Sum-rule bounds on the polarizability of F₂SiO

F₂SiO is planar (yz), with Si–O in that order along the twofold axis z. It has Si–F = 1.59 Å, Si–O = 1.52 Å and ∠FSiO = 128°. Ĥ is the Coulomb Hamiltonian of 8 electrons (32 more are frozen) in 8 orbitals: 5b₂² 10a₁² 6b₂² 3b₁² of Hartree–Fock (RHF) in aug-cc-pVDZ, and the 4 virtual combinations spanning their coupled response to an electric field along z. Its rounded integrals define a finite-basis problem, not the continuum one. Energies are in Eh, with totals counted from E(RHF) = −562.808 Eh. The Fock levels are 5b₂ −0.704 (99% on F), 10a₁ −0.577 (80% on O), 6b₂ −0.500 (89% on O), 3b₁ −0.496 (84% on O), v₁ 0.154, v₂ 0.156, v₃ 0.379 and v₄ 0.838. Percentages are uncertified weights of orbitals on sets of like atoms and, below, of vectors in excitations i → a of the RHF determinant (only the largest are listed).

ψ is the lowest of 492 ¹A₁ states (in C₂v). An excited state n, at ω above it, has strength s = |⟨n|Z|ψ⟩|², where Z sums the electrons' coordinates. Bound α_zz = 2Σs/ω in atomic units, from the sums m_k = Σsωᵏ, which are expectation values in ψ, and a sharp floor under ω. Bounds are rounded outwards. Widths are taken from the printed bounds; other table entries, intermediate steps and diagnostics use unrounded values.

Z takes ψ into 491 excited ¹A₁ states, as 36% 10a₁ → v₁, 29% 3b₁ → v₂ and 21% 6b₂ → v₃. The lowest (79% 3b₁ → v₂) has ω ≥ Δ = 0.371. Both ψ and Δ come from an untimed diagonalization, and are then verified. The sums are m₀ = 5.04879, m₁ = 3.14431, m₂ = 2.33357 and m₃ = 2.10361. Putting every ω at Δ gives Unsöld's α_zz ≤ 2m₀/Δ = 10.098/0.371 ≈ 27.3. The mean is a₁ = m₁/m₀ = 0.62278, so by convexity α_zz ≥ 10.098/0.62278 ≈ 16.2. With the variance b₁² = m₂/m₀ − a₁² ≈ 0.07434, the worst case is a 2×2 matrix with elements a₁, b₁ and a* that has one level at Δ. That needs a* = 0.371 + 0.07434/(0.62278 − 0.371) ≈ 0.6663, so α_zz ≤ 10.098/(0.62278 − 0.07434/0.6663) ≈ 19.8. From m₃ the true element is a₂ ≈ 1.110, and 10.098/(0.62278 − 0.07434/1.110) ≈ 18.16 is a lower bound again. In general the sums through m_2k fix k Lanczos steps, and α_zz = 2m₀/(a₁ − b₁²/(a₂ − b₂²/…)). As the derivatives of 1/ω alternate in sign, this is too low when cut off after a_k (Gauss), and too high when closed by the a* that puts a pole at Δ (Radau):
k | a_k | b_k | a* | α_zz ≥ | ≤ | width/middle
1 | 0.6228 | 0.2727 | 0.6663 | 16.2 | 19.8 | 20%
2 | 1.110 | 0.3285 | 0.6143 | 18.16 | 18.59 | 2.3%
3 | 1.817 | 1.015 | 1.227 | 18.29 | 18.42 | 0.71%
4 | 1.832 | 0.8395 | 1.535 | 18.353 | 18.390 | 0.20%
5 | 2.891 | 1.111 | 1.281 | 18.368 | 18.380 | 0.065%
6 | 3.359 | 1.775 | 1.888 | 18.3713 | 18.3756 | 0.023%

The 6 steps take 2 ms. At k = 2, Gauss puts the rounded strengths 4.206 at 0.501 and 0.843 at 1.232, and Radau 1.482 at 0.371, 3.044 at 0.619 and 0.523 at 1.356. The uncertified spectrum's main lines are 0.208 at 0.372 (79% 3b₁ → v₂), 2.24 at 0.450 (78% 10a₁ → v₁) and 1.77 at 0.601 (94% 6b₂ → v₃). Radau's pole at Δ gives 43% of its bound, but the real level only 6.1% of α_zz. The upper side has 51% of the unrounded slack. The oscillator strengths sum to 2m₁ = 6.29, against 8 active electrons.

For comparison, coupled Hartree–Fock with all electrons and all of aug-cc-pVDZ gives α_zz = 25.9 (uncertified). At a frequency ν < 0.371, 2/ω becomes 1/(ω − ν) + 1/(ω + ν). At k = 6, the ν² coefficient of α_zz lies in [74.42, 74.85], and α_zz(ν) in:
ν | k = 1 | k = 2 | k = 6
0.11 | [16.7, 21.3] | [19.03, 19.69] | [19.325, 19.337]
0.22 | [18.5, 28.1] | [22.2, 24.4] | [23.025, 23.122]
0.33 | [22.5, 76.2] | [31.1, 52.9] | [35.3, 38.8]

Changing Si–O from 1.52 Å, with new orbitals:
Si–O | Δ | m₀ | a₁ | b₁ | α_zz at k = 1 | at k = 6
1.80 Å | 0.328 | 5.780 | 0.5342 | 0.278 | [21.6, 27.3] | [25.6066, 25.6140]
2.10 Å | 0.316 | 5.525 | 0.4624 | 0.291 | [23.8, 30.1] | [29.8381, 29.8418]
2.40 Å | 0.256 | 6.088 | 0.3940 | 0.289 | [30.9, 41.0] | [40.5767, 40.5844]

So α_zz rises at each step from 1.52 Å to 2.40 Å.